Proving Temple's hypothesis for ¹Σg⁺, ³Σu⁺ and ¹Σu⁺ in Li₂H₂⁶⁺ (line, R = 2 bohr)

Two electrons move in the continuum around fixed nuclei: H(1), Li(1), Li(2) and H(2) lie on a line in that order, with spacing R, where R = 2. In atomic units Ĥ = h₁ + h₂ + 1/r₁₂, with h = −∇²/2 − 1/r_H(1) − 3/r_Li(1) − 3/r_Li(2) − 1/r_H(2). Energies omit the nuclear repulsion, 2·3/2 + 9/2 + 2·3/4 + 1/6 ≈ 9.167. The point group is D∞h, of whose rotations about the z axis only multiples of 45° are used to sort the states. In each of the sectors ¹Σg⁺ (totally symmetric), ³Σu⁺ (transforming like z) and ¹Σu⁺, the levels are E₀ ≤ E₁ ≤ …, with each multiplet counted once. How much repulsion must a bound on E₁ keep for Temple's inequality to bound E₀?

Bounds are rounded outwards (lower ones and ρ down, upper ones up). Gaps and widths come from the printed numbers, and the gaps are rounded up.

For a normalized ψ of K symmetrized correlated Gaussians, λ = ⟨Ĥ⟩ is an upper bound and r = (Ĥ − λ)ψ is the residual. If λ < ρ ≤ E₁, then (Ĥ − E₀)(Ĥ − ρ) ≥ 0, which gives Temple's E₀ ≥ λ − ‖r‖²/(ρ − λ). Even with half its kinetic energy, h is certified to stay above −13.9. So with T the electrons' kinetic energy and any s > 0, Ĥ + c ≥ (T + s)/2 for c = 27.8 + s/2. Dividing the product by Ĥ + c discounts the residual's short wavelengths, and gives the weighted bound E₀ ≥ λ − μ(ρ + c)/(ρ − λ) for a certified μ ≥ 2⟨r|(T + s)⁻¹|r⟩. Both norms are rounded up far enough to cover the rounding of λ.

The states of h below −1.63 are counted by the eigenvalues above 1 of its Birman–Schwinger kernel. Expanding that in 2024 Sturmians, with a bound on the rest, shows that eigenvalue number 24 is at most 0.967, so there are only 23: 5×σg + 4×σu + 3×πu + 2×πg + δg + δu. Gaussian orbitals |i⟩ approximate those, and 2×σg + 2×σu + πu + πg more, marked °, allow for correlation. Bounds on their residuals prove h ≥ Σ eᵢ|i⟩⟨i| − 1.63(1 − P), where P projects on all 31. These are the main ones used below, with their radius about the centre of charge, their mean inverse distance from each kind of centre (which shows where they sit) and their e:

orbital | √⟨r²⟩ | ⟨1/r_H(1)⟩ | ⟨1/r_Li(1)⟩ | e
1σg | 1.11 | 0.37 | 1.71 | −6.849
1σu | 1.15 | 0.38 | 1.80 | −6.669
2σg | 1.42 | 0.39 | 0.88 | −3.539
3σg | 2.3 | 0.49 | 0.63 | −3.070
2σu | 2.6 | 0.61 | 0.57 | −3.064
4σg | 2.7 | 0.55 | 0.49 | −2.355
6σg° | 1.9 | 0.40 | 1.06 | −1.266
6σu° | 2.4 | 0.39 | 1.39 | −0.537

Without repulsion a configuration has its bare energy, the sum of its e. A state with an electron outside P is only known to lie above −6.849 − 1.63 = −8.479, a ceiling on every bound from these orbitals. Bazley's projection restores part of the repulsion: by Cauchy–Schwarz, 1/r₁₂ is at least the operator that is (Q r₁₂ Q)⁻¹ on a set Q of configurations and 0 elsewhere, so that replacement lowers every level. A bound is set either by an eigenvalue of the matrix inside Q or by something left outside. Q starts from the lowest two configurations. Each later step adds the lowest one outside if that holds the bound down, and otherwise the one that gains most at that step. The first few give a certificate: with their bare energies D on a diagonal and a rounded matrix M ≥ Q r₁₂ Q, completing squares in D + M⁻¹ − x leaves as many negative ones as there are eigenvalues below x. That is done with the exact M⁻¹ and shown rounded, without terms under 0.0005, and rounding M and x can leave it a little below the table's row for the same configurations. The conclusions use each table's last row, and not these short certificates. Each table also shows how far below λ the two bounds on E₀ fall with that ρ, rounded up.

¹Σg⁺ has 7·8/2 (σg⊗σg) + 6·7/2 (σu⊗σu) + 4·5/2 (πu⊗πu) + 3·4/2 (πg⊗πg) + 1·2/2 (δg⊗δg) + 1·2/2 (δu⊗δu) = 67 configurations. With K = 128 (29 s), λ = −13.0285700, ‖r‖² = 0.465, s = 5, c = 30.3 and μ = 2.21×10⁻⁶.

added to Q | its bare energy | ρ set by | ρ | ρ − λ | Temple gap | weighted gap
nothing |  | (1σu)² | −13.338 | −0.3094300 | no bound | no bound
(1σg)² | −6.849 − 6.849 = −13.698 | Q's matrix | −12.970 | 0.0585700 | 7.94 | 0.0006540
(1σu)² | −6.669 − 6.669 = −13.338 | Q's matrix | −12.115 | 0.9135700 | 0.509 | 0.0000440
1σg 2σg | −6.849 − 3.539 = −10.388 | Q's matrix | −12.097 | 0.9315700 | 0.500 | 0.0000432
1σg 3σg | −6.849 − 3.070 = −9.919 | Q's matrix | −12.080 | 0.9485700 | 0.491 | 0.0000425
1σu 2σu | −6.669 − 3.064 = −9.733 | Q's matrix | −12.064 | 0.9645700 | 0.483 | 0.0000418
1σu 6σu° | −6.669 − 0.537 = −7.206 | Q's matrix | −12.055 | 0.9735700 | 0.478 | 0.0000415
all 67 |  | Q's matrix | −11.912 | 1.1165700 | 0.417 | 0.0000364

In this order it takes one configuration to lift ρ above λ. For the first three, with x = −12.099:

rows of M | rows of M⁻¹, to four decimals | diagonal of D + M⁻¹ − x
1.373  −0.662  0.126 | 0.9416  0.4445  0.0110 | −0.6574
−0.662  1.410  −0.306 | 0.4445  0.9501  0.1484 | −0.2889
0.126  −0.306  1.582 | 0.0110  0.1484  0.6599 | 2.3709

The quadratic form is about 2.371(v₃ + 0.005v₁ + 0.063v₂)² − 0.657(v₁ − 0.675v₂)² + 0.0014v₂². Outside Q nothing is below 1σg 3σg at −9.919, so E₁ ≥ −12.099, against the table's −12.097.

³Σu⁺ has 7·6 (σg⊗σu) + 4·3 (πu⊗πg) + 1·1 (δg⊗δu) = 55 configurations. With K = 128 (29 s), λ = −13.00129833, ‖r‖² = 0.402, s = 10, c = 32.8 and μ = 1.00×10⁻⁶.

added to Q | its bare energy | ρ set by | ρ | ρ − λ | Temple gap | weighted gap
nothing |  | 1σu 2σg | −10.208 | 2.79329833 | 0.144 | 0.00000809
1σg 1σu | −6.849 − 6.669 = −13.518 | 1σu 2σg | −10.208 | 2.79329833 | 0.144 | 0.00000809
1σu 2σg | −6.669 − 3.539 = −10.208 | 1σg 2σu | −9.913 | 3.08829833 | 0.131 | 0.00000742
1σg 2σu | −6.849 − 3.064 = −9.913 | 1σu 3σg | −9.739 | 3.26229833 | 0.124 | 0.00000707
1σu 3σg | −6.669 − 3.070 = −9.739 | Q's matrix | −9.645 | 3.35629833 | 0.120 | 0.00000690
1σu 4σg | −6.669 − 2.355 = −9.024 | Q's matrix | −9.633 | 3.36829833 | 0.120 | 0.00000688
2σg 2σu | −3.539 − 3.064 = −6.603 | Q's matrix | −9.628 | 3.37329833 | 0.120 | 0.00000687
all 55 |  | Q's matrix | −9.605 | 3.39629833 | 0.119 | 0.00000683

Dropping the repulsion already gives ρ > λ. For the first three, with x = −9.642:

rows of M | rows of M⁻¹, to four decimals | diagonal of D + M⁻¹ − x
2.055  −0.295  0.172 | 0.5002  0.0811  −0.0227 | −3.3758
−0.295  1.725  −0.338 | 0.0811  0.6081  0.0743 | 0.0421
0.172  −0.338  2.579 | −0.0227  0.0743  0.3990 | 0.1280

The quadratic form is about −3.376(v₁ − 0.024v₂ + 0.007v₃)² + 0.128(v₃ + 0.575v₂)² + 0.0016v₂². Outside Q nothing is below 1σu 3σg at −9.739, so E₁ ≥ −9.739.

¹Σu⁺ has 7·6 (σg⊗σu) + 4·3 (πu⊗πg) + 1·1 (δg⊗δu) = 55 configurations. With K = 256 (99 s), λ = −11.79549265, ‖r‖² = 0.283, s = 10, c = 32.8 and μ = 8.45×10⁻⁷.

added to Q | its bare energy | ρ set by | ρ | ρ − λ | Temple gap | weighted gap
nothing |  | 1σu 2σg | −10.208 | 1.58749265 | 0.179 | 0.00001203
1σg 1σu | −6.849 − 6.669 = −13.518 | 1σu 2σg | −10.208 | 1.58749265 | 0.179 | 0.00001203
1σu 2σg | −6.669 − 3.539 = −10.208 | 1σg 2σu | −9.913 | 1.88249265 | 0.151 | 0.00001028
1σg 2σu | −6.849 − 3.064 = −9.913 | 1σu 3σg | −9.739 | 2.05649265 | 0.138 | 0.00000948
1σu 3σg | −6.669 − 3.070 = −9.739 | Q's matrix | −9.621 | 2.17449265 | 0.131 | 0.00000901
1σu 4σg | −6.669 − 2.355 = −9.024 | Q's matrix | −9.609 | 2.18649265 | 0.130 | 0.00000897
1σu 6σg° | −6.669 − 1.266 = −7.935 | Q's matrix | −9.603 | 2.19249265 | 0.130 | 0.00000895
all 55 |  | Q's matrix | −9.589 | 2.20649265 | 0.129 | 0.00000889

Dropping the repulsion already gives ρ > λ. For the first three, with x = −9.61:

rows of M | rows of M⁻¹, to four decimals | diagonal of D + M⁻¹ − x
0.731  −0.137  0.128 | 1.3980  0.1096  −0.0542 | −2.5100
−0.137  1.565  −0.368 | 0.1096  0.6700  0.0909 | 0.0720
0.128  −0.368  2.557 | −0.0542  0.0909  0.4069 | 0.1039

The quadratic form is about −2.510(v₁ − 0.044v₂ + 0.022v₃)² + 0.105(v₃ + 0.843v₂)² + 0.0021v₂². Outside Q nothing is below 1σu 3σg at −9.739, so E₁ ≥ −9.739.

Below, E₀ is enclosed by λ and the smallest gap. Separate Ritz calculations bound E₁ from above. The width of E₀'s enclosure is given relative to the ionization energy (the ion's ground energy, from a separate trial function, less this level's upper bound: −6.847 + 13.028 = 6.181 for ¹Σg⁺, −6.847 + 13.001 = 6.154 for ³Σu⁺, −6.847 + 11.795 = 4.948 for ¹Σu⁺).

sector | leading configurations of E₀ → E₁ (uncertified) | E₀ | width | E₁ | E₁ − E₀
¹Σg⁺ | (1σg)² (64%) → (1σu)² (62%) | [−13.0286064, −13.0285700] | 0.00059% | [−11.912, −11.762] | [1.116, 1.267]
³Σu⁺ | 1σg 1σu (over 99%) → 1σu 2σg (50%) | [−13.00130516, −13.00129833] | 0.00011% | [−9.605, −9.592] | [3.396, 3.410]
¹Σu⁺ | 1σg 1σu (96%) → 1σg 2σu (49%) | [−11.79550154, −11.79549265] | 0.00018% | [−9.589, −9.573] | [2.206, 2.223]

The second Ritz value of ψ's Gaussians, −9.554 in ³Σu⁺ and −9.547 in ¹Σu⁺, is above E₁ and would be a false ρ. The lowest triplet is ³Σu⁺, as the same methods give ³Σg⁺ ≥ −9.744, ³Πu ≥ −9.600, ³Πg ≥ −9.434 and at least −8.597 in every other sector.